Ising model on the Cairo pentagonal lattice, with J₁, J₂, J₄ and Y

The infinite Cairo pentagonal lattice has sites (0,0), (4,4) of type A and (1,−3), (−3,−1), (3,1), (−1,3) of type B, repeated with periods (8,0) and (0,8), with metric R² = x² + y². Each site has a spin σ = ±1, and H = Σ J σᵢσⱼ + Σ Y σᵢσⱼσₖσₗ, counting each pair once, with couplings labelled by symmetry class. Y acts on every image of the 4-site cluster (0,0), (3,1), (−1,3), (4,4) (4/3 per site).

class | R² | example | pairs per site
1 | 8 | (5,−1) to (3,1), B–B | 1/3
2 | 10 | (0,0) to (3,1), A–B | 4/3
4 | 26 | (0,0) to (1,5), A–B | 4/3

Bound the ground-state energy per site, E₀, for (J₁, J₂, J₄, Y) = (−4, −4, 2, 1), (−4, 4, −2, 1), (5, 1, 2, 1) and (8, 3, 2, 1).

With spatial averages C = ⟨σᵢσⱼ⟩ and U = ⟨σᵢσⱼσₖσₗ⟩, the energy per site is E = (1/3)J₁C₁ + (4/3)J₂C₂ + (4/3)J₄C₄ + (4/3)YU. An inequality that holds in every state of a small cluster can be averaged over all the cluster's symmetry images. That makes it a linear constraint on these moments in any configuration, periodic or not. Below, a, b, c, … are the values on a cluster's sites, in order, and brackets give the classes of their pairs. Each step adds a constraint that the last optimum violates, and minimizes E again. The steps were picked from a wider search, with the final certificate known.

For (−4, −4, 2, 1), E = −(4/3)C₁ − (16/3)C₂ + (8/3)C₄ + (4/3)U. Term by term, E ≥ −32/3 at the moments (C₁, C₂, C₄, U) = (1, 1, −1, −1).
On the triangle a (5,−1), b (0,0), c (3,1) [ac in class 1; bc in 2; ab in 4], ⟨(a+b−c)²⟩ = 3 − 2C₁ − 2C₂ + 2C₄ ≥ 1, as the sum is odd, so L₁ = 1 − C₁ − C₂ + C₄ ≥ 0. It was −2 at the last optimum; now linear programming gives E ≥ −8 at (−1, 1, −1, −1).
On the 4-site cluster a (4,4), b (3,1), c (0,0), d (−1,3) [ab, bc, cd in 2; da in 4], one of a = b, b = c, c = d, d ≠ a must fail. Their failure rates obey 3(1 − C₂)/2 + (1 + C₄)/2 ≥ 1, or L₂ = 2 − 3C₂ + C₄ ≥ 0. It was −2; now E ≥ −16/3 at (1, 1, 1, −1).
On a (0,0), b (3,1), c (−1,3), d (4,4), add these lines, whose means follow the arrows:
  −(ac + bd) → −2C₂
  abcd → U
Over 2⁴ states the least sum is −1, so L₃ = 1 − 2C₂ + U ≥ 0. It was −2; now E ≥ −40/9 at (−1/3, 1/3, −1, −1/3).
On a (0,0), b (−1,3), c (4,4), d (5,−1) [ab in 2; bc, cd, da in 4], one of a = b, b ≠ c, c ≠ d, d ≠ a must fail. Their failure rates obey (1 − C₂)/2 + 3(1 + C₄)/2 ≥ 1, or L₄ = 2 − C₂ + 3C₄ ≥ 0. It was −4/3; now E ≥ −4 at (0, 1/2, −1/2, 0).
The certificate is E + 4 = (4/3)L₁ + (1/3)L₂ + (4/3)L₃ + (1/3)L₄, in which no term is negative. From above, a search of periodic cells suggests σ = −1 only where x − y ≡ 0, 2, 14 mod 16 (12-site cell). Per cell 2 of 4, 4 of 16 and 12 of 16 pairs are antiparallel, which matches the optimum, so E₀ = −4.
Relative to the ordering energy (a uniformly random configuration’s energy minus this one’s), 4, the gap went 167%, 100%, 33%, 11%, 0, and dropping one constraint reopens it to 33% (L₁), 11% (L₂), 33% (L₃) or 11% (L₄). The simpler choice of σ = +1 everywhere has moments (1, 1, 1, 1), so the certificate's nonzero term is L₄ = 4, and it lies (1/3)·4 = 4/3 above the lower bound.

For (−4, 4, −2, 1), E = −(4/3)C₁ + (16/3)C₂ − (8/3)C₄ + (4/3)U. With L₁ to L₄, E ≥ −32/3 at (1, −1, 1, −1).
On the sites of L₁, (b+c−a)² ≥ 1 gives L₅ = 1 − C₁ + C₂ − C₄ ≥ 0. It was −2; now E ≥ −8 at (−1, −1, 1, −1).
On a (4,4), b (−1,3), c (0,0), d (3,1) [bc, cd, da in 2; ab in 4], one of a = b, b ≠ c, c ≠ d, d ≠ a must fail. Their failure rates obey (1 − C₄)/2 + 3(1 + C₂)/2 ≥ 1, or L₆ = 2 + 3C₂ − C₄ ≥ 0. It was −2; now E ≥ −16/3 at (1, −1, −1, −1).
On the sites of L₃, add:
  ac + bd → 2C₂
  abcd → U
Over 2⁴ states the least sum is −1, so L₇ = 1 + 2C₂ + U ≥ 0. It was −2; now E ≥ −40/9 at (−1/3, −1/3, 1, −1/3).
On a (0,0), b (5,−1), c (4,4), d (−1,3) [da in 2; ab, bc, cd in 4], one of a = b, b = c, c = d, d ≠ a must fail. Their failure rates obey 3(1 − C₄)/2 + (1 + C₂)/2 ≥ 1, or L₈ = 2 + C₂ − 3C₄ ≥ 0. It was −4/3; now E ≥ −4 at (0, −1/2, 1/2, 0).
The certificate is E + 4 = (4/3)L₅ + (1/3)L₆ + (4/3)L₇ + (1/3)L₈. Take σ = −1 only where x − y ≡ 0, 6, 10 mod 16 (12-site cell). Per cell 2 of 4, 12 of 16 and 4 of 16 pairs are antiparallel, which matches the optimum, so E₀ = −4.
Relative to the ordering energy, 4, the gap went 167%, 100%, 33%, 11%, 0, and dropping one constraint reopens it to 33% (L₅), 11% (L₆), 33% (L₇) or 11% (L₈). For general couplings the multipliers are −J₁/3 on L₅, (J₁ + 6J₂ + 2J₄ − 12Y)/12 on L₆, 4Y/3 on L₇ and (J₁ − 2J₂ − 6J₄ + 4Y)/12 on L₈. Varying J₂ alone, the proof holds for 10/3 ≤ J₂ ≤ 6. Above 6 the structure is beaten by σ = −1 on type A and σ = +1 on type B, with moments (1, −1, −1, 1).

For (5, 1, 2, 1), E = (5/3)C₁ + (4/3)C₂ + (8/3)C₄ + (4/3)U. With L₁ to L₈, E ≥ −43/9 at (−1, 0, −2/3, −1).
On the sites of L₁, (a+b+c)² ≥ 1 gives L₉ = 1 + C₁ + C₂ + C₄ ≥ 0. It was −2/3; now E ≥ −11/3 at (−1/3, 0, −2/3, −1).
On the sites of L₃, add:
  ab → C₂
  cd → C₄
  abcd → U
Over 2⁴ states the least sum is −1, so L₁₀ = 1 + C₂ + C₄ + U ≥ 0. It was −2/3; now E ≥ −47/15 at (−3/5, 1/5, −3/5, −3/5).
On a (0,0), b (3,1), c (−1,3), d (4,4), e (1,5), add:
  ce → C₁
  abcd + abde → 2U
Over 2⁵ states the least sum is −1, so L₁₁ = 1 + C₁ + 2U ≥ 0. It was −4/5; now E ≥ −25/9 at (−1/3, 0, −2/3, −1/3).
The certificate is E + 25/9 = (1/3)L₄ + (11/9)L₉ + (4/9)L₁₀ + (4/9)L₁₁. Take σ = −1 only where y ≡ 0, 3, 4, 7, 11, 13, 17, 20, 21 mod 24 (18-site cell). Per cell 4 of 6, 12 of 24 and 20 of 24 pairs are antiparallel, which matches the optimum, so E₀ = −25/9.
Relative to the ordering energy, 25/9, the gap went 72%, 32%, 13%, 0, and dropping one constraint reopens it to 16% (L₄), 56% (L₉), 8.0% (L₁₀) or 13% (L₁₁). As U = −1/3 − (1/3)L₉ + (1/3)L₁₀ + (1/3)L₁₁, any configuration within ε of E₀ has −1/3 − (3/11)ε ≤ U ≤ −1/3 + (3/4)ε.

For (8, 3, 2, 1), E = (8/3)C₁ + 4C₂ + (8/3)C₄ + (4/3)U. With L₁ to L₁₁, E ≥ −32/9 at (−1/3, −1/3, −1/3, −1/3).
The certificate is E + 32/9 = (2/3)L₇ + (22/9)L₉ + (2/9)L₁₀ + (2/9)L₁₁. Take σ = +1 only where y ≡ 1, 3 mod 6 (18-site cell). Per cell 4 of 6, 16 of 24 and 16 of 24 pairs are antiparallel, which matches the optimum, so E₀ = −32/9.
Relative to the ordering energy, 32/9, dropping one constraint reopens the gap to 13% (L₇), 125% (L₉), 3.1% (L₁₀) or 13% (L₁₁). For general couplings the multipliers are (2J₂ − 2J₄)/3 on L₇, (2J₁ + 2J₂ + 2J₄ − 4Y)/9 on L₉, (10J₄ + 4Y − 2J₁ − 2J₂)/9 on L₁₀ and (J₁ − 2J₂ − 2J₄ + 4Y)/9 on L₁₁. Varying Y alone, the proof holds for 1/2 ≤ Y ≤ 13/2. Below 1/2 the structure is beaten by σ = −1 on type A and σ = +1 on type B, with moments (1, −1, −1, 1). Above 13/2 it is beaten by σ = +1 only where x ≡ 0 mod 8 (6-site cell), with moments (1, 0, 0, −1).

The searches whose results were kept took 0.4 s.